An electron in a hard sphere with a magnetic field

In atomic units and without spin, H = ½(p + A)², with A = 4(−y, x, 0), in the continuum ball r < 1, with ψ = 0 at its wall. Enclose E, the lowest level with L_z = 0 and even parity in z. Levels are counted within that sector.

Bounds are rounded outwards (lower ones and floors down, upper ones up). Gaps come from the printed numbers.

Split off U = 8(x² + y²), which is at least 0 in the ball. The rest, including 4L_z, separates, and local energies bound its first levels:
level | orbital | at least
1 | 1s | 4.93
2 | 3d | 16.60
3 | 2s | 19.73

Try f = (1 − r)Y(0, 0), where Y(ℓ, m) are normalized spherical harmonics with Condon–Shortley signs.
  (x² + y²)Y(0, 0) = r²[(2/3)Y(0, 0) − (2√5/15)Y(2, 0)], and ⟨r²⟩ = 2/7.
With ⟨½p²⟩ = 5, E ≤ 5 + 32/21 ≤ 6.53, and the variance is 7.503. Temple's bound E ≥ ⟨H⟩ − variance/(ρ − ⟨H⟩) needs a floor ρ under level 2 but above ⟨H⟩, and 16.60 is one.

To raise it, replace U by sU, so that every level rises with s. A floor ρ for one level then stays valid at larger s. There, each negative root of (H − ρ)v = μ(H − ρ)²v in a basis gives a floor ρ + 1/μ for one of the levels below (Lehmann). With 56 polynomials, and each s chosen beforehand from their Ritz values:
s | floor used | new floors, from level 1 | seconds, given the matrices
1 | 19.73 for level 3 | 6.33, 18.08 | 0.004
With ρ = 18.08 as the floor for level 2, the single function f gives about 6.524 − 7.503/11.56, so E ≥ 5.87. Three orthogonal functions, each normalized, do better:
function | row of H | row of H² | coefficient
(1 − r)Y(0, 0) | 6.524, −0.823, 0 | 50.06, −23.58, −8.53 | 15
r²(1 − r)Y(2, 0) | −0.823, 19.939, 7.216 | −23.58, 540.76, 884.13 | 4
r²(1 − r)(r − 7/10)Y(2, 0) | 0, 7.216, 49.910 | −8.53, 884.13, 4205.43 | −1
That mixture has ⟨H⟩ ≈ 1680.346/242 ≈ 6.944, ⟨H²⟩ ≈ 14474.35/242 ≈ 59.81 and variance 11.6, so 5.9 ≤ E ≤ 7.0.

Lehmann's lower bound is Temple's for the best mixture. Here it and Ritz's upper bound use polynomials in r, x, y and z that vanish at the wall, and Δ ≈ 11.8 is the distance to level 2.
degree | functions | Lehmann from 16.60 | Lehmann from 18.08 | Ritz | gap/Δ | seconds, given the matrices
1 | 1 | 5.77 | 5.87 | 6.53 | 0.056 | 0.004
2 | 2 | 5.81 | 5.89 | 6.47 | 0.049 | 0.005
3 | 4 | 6.298 | 6.310 | 6.344 | 0.0029 | 0.005
4 | 6 | 6.3288 | 6.3301 | 6.3342 | 3.5e-4 | 0.004
5 | 9 | 6.33275 | 6.33307 | 6.33361 | 4.6e-5 | 0.003
7 | 16 | 6.3335388 | 6.3335397 | 6.3335433 | 3.1e-7 | 0.004

The best function has ⟨x² + y²⟩ ≈ 0.162 (f has 0.190), and its largest weights are 0.9960 on Y(0, 0), 0.0039 on Y(2, 0) and 4.3e-6 on Y(4, 0) (uncertified).

Scaling the applied field:
factor | steps in s | level 2's floor before | after | lower | upper
0.1 | 0 | 16.60 | 16.60 | 4.9498 | 4.9499
0.3 | 0 | 16.60 | 16.60 | 5.0695 | 5.0696
0.7 | 0 | 16.60 | 16.60 | 5.6462 | 5.6463
1 | 1 | 16.60 | 18.08 | 6.3335 | 6.3336
1.3 | 1 | 16.60 | 18.90 | 7.1888 | 7.1889